Charge transfer with four strictly correlated electrons on 8 sites of a simple cubic lattice

A finite lattice model has four electrons, at most one per site. The sites are A (0,0,0), B (0,1,0), C (1,1,0), D (5,0,0), E (5,1,0), F (5,1,1), G (6,1,1), H (6,1,2). The Coulomb pair energy 100/r is rounded to w = 100, 71, 58, 45, 41, 25, 24, 20, 20, 19, 19, 16, 16, 16, 16 at squared distances r² = 1, 2, 3, 5, 6, 16, 17, 25, 26, 27, 29, 37, 38, 40, 41. For 0 ≤ x ≤ 0.9 the mean occupations are ρ = A 0.1, B x, C 0.2, D 0.6, E 0.8, F 0.7, G 0.7, H 0.9 − x. A plan is a mixture of configurations (lists of occupied sites) with these means, and V(x) is the least mean repulsion of any plan.

The pair energies are
    B   C  D   E   F   G   H
A 100  71 20  20  19  16  16
B     100 20  20  20  16  16
C         24  25  24  20  19
D            100  71  58  41
E                100  71  45
F                    100  71
G                        100

Lower bounds. For a potential u on the sites, let c be the least of repulsion minus summed u over the 70 configurations. Averaging over a plan gives V(x) ≥ c + Σ u_i ρ_i(x), a line of slope u_B − u_H. Each u below is optimal at the stated x, and a configuration that attains c is in brackets.
1. At x = 0, u = (0, 1, 13, 157, 203, 229, 216, 161) has c = 326 − 648 = −322 (AEFG) and Σuρ = 715.6 − 160x, so V ≥ 393.6 − 160x.
2. At x = 0.9, u = (0, 30, 42, 84, 126, 126, 80, 25) has c = 259 − 294 = −35 (ACEF) and Σuρ = 326.3 + 5x, so V ≥ 291.3 + 5x.
3. Lines 1 and 2 cross at x = 0.62, where u = (0, 1, 13, 157, 199, 199, 153, 98) has c = 330 − 555 = −225 (ADEF) and Σuρ = 590.6 − 97x, so V ≥ 365.6 − 97x.
4. Lines 1 and 3 cross at x ≈ 0.44, where u = (0, 1, 13, 157, 199, 199, 186, 131) has c = 284 − 542 = −258 (ADFG) and Σuρ = 643.4 − 130x, so V ≥ 385.4 − 130x.
5. Lines 2 and 3 cross at x ≈ 0.73, where u = (0, 1, 13, 84, 126, 126, 80, 25) has c = 259 − 265 = −6 (ACEF) and Σuρ = 320.5 − 24x, so V ≥ 314.5 − 24x.
6. Lines 1 and 4 cross at x ≈ 0.27, where u = (0, 1, 13, 157, 199, 225, 212, 157) has c = 284 − 594 = −310 (ADFG) and Σuρ = 703.2 − 156x, so V ≥ 393.2 − 156x.

Upper bounds. At both ends, and wherever the highest line changes, a plan attains it:
x = 0: 0.3 DEGH + 0.2 CEFH + 0.2 DFGH + 0.1 AEFG + 0.1 DEFH + 0.1 EFGH costs 0.3·415 + 0.2·284 + 0.2·441 + 0.1·326 + 0.1·428 + 0.1·487 = 393.6.
Lines 1 and 6, x = 0.4/4 = 0.1: 0.3 DEGH + 0.2 CEFH + 0.2 DFGH + 0.1 AEFG + 0.1 BEFG + 0.1 DEFH costs 0.3·415 + 0.2·284 + 0.2·441 + 0.1·326 + 0.1·327 + 0.1·428 = 377.6.
Lines 6 and 4, x = 7.8/26 = 0.3: 0.3 DEGH + 0.2 BEFH + 0.2 CDFG + 0.1 AEFG + 0.1 BEFG + 0.1 DEFH costs 0.3·415 + 0.2·272 + 0.2·297 + 0.1·326 + 0.1·327 + 0.1·428 = 346.4.
Lines 4 and 3, x = 19.8/33 = 0.6: 0.3 BDEG + 0.2 BEFH + 0.2 CDFG + 0.1 AEFG + 0.1 BEFG + 0.1 DEFH costs 0.3·285 + 0.2·272 + 0.2·297 + 0.1·326 + 0.1·327 + 0.1·428 = 307.4.
Lines 3 and 5, x = 51.1/73 = 0.7: 0.3 BDEG + 0.2 BEFH + 0.2 CDFG + 0.1 AEFG + 0.1 BDEF + 0.1 BEFG costs 0.3·285 + 0.2·272 + 0.2·297 + 0.1·326 + 0.1·331 + 0.1·327 = 297.7.
Lines 5 and 2, x = 23.2/29 = 0.8: 0.3 BDEG + 0.2 BEFG + 0.1 ACEF + 0.1 BDEF + 0.1 BDFG + 0.1 BEFH + 0.1 CDFG costs 0.3·285 + 0.2·327 + 0.1·259 + 0.1·331 + 0.1·285 + 0.1·272 + 0.1·297 = 295.3.
x = 0.9: 0.3 BDEG + 0.2 BDFG + 0.2 BEFG + 0.1 ACEF + 0.1 BCEF + 0.1 BDEF costs 0.3·285 + 0.2·285 + 0.2·327 + 0.1·259 + 0.1·289 + 0.1·331 = 295.8.
Mixing neighbouring plans attains it in between, so V is exact throughout. Its greatest sag below its end-to-end chord is 21, and relative to that the largest gap was 53% with 2 lines, 24% with 3, 9.9% with 4 and 3.3% with 5.

At a kink two potentials are optimal, so their difference stops a combination of counts n from fluctuating:
x | slope | in every optimal plan
0.1 | −160 → −156 | n(ABCD) = 1
0.3 | −156 → −130 | n(FGH) = 2
0.6 | −130 → −97 | n(GH) = 1
0.7 | −97 → −24 | n(ABC) = 1
0.8 | −24 → 5 | n(BC) = 1
For any bias b between −97 and −24, V(x) − bx is least at x = 0.7.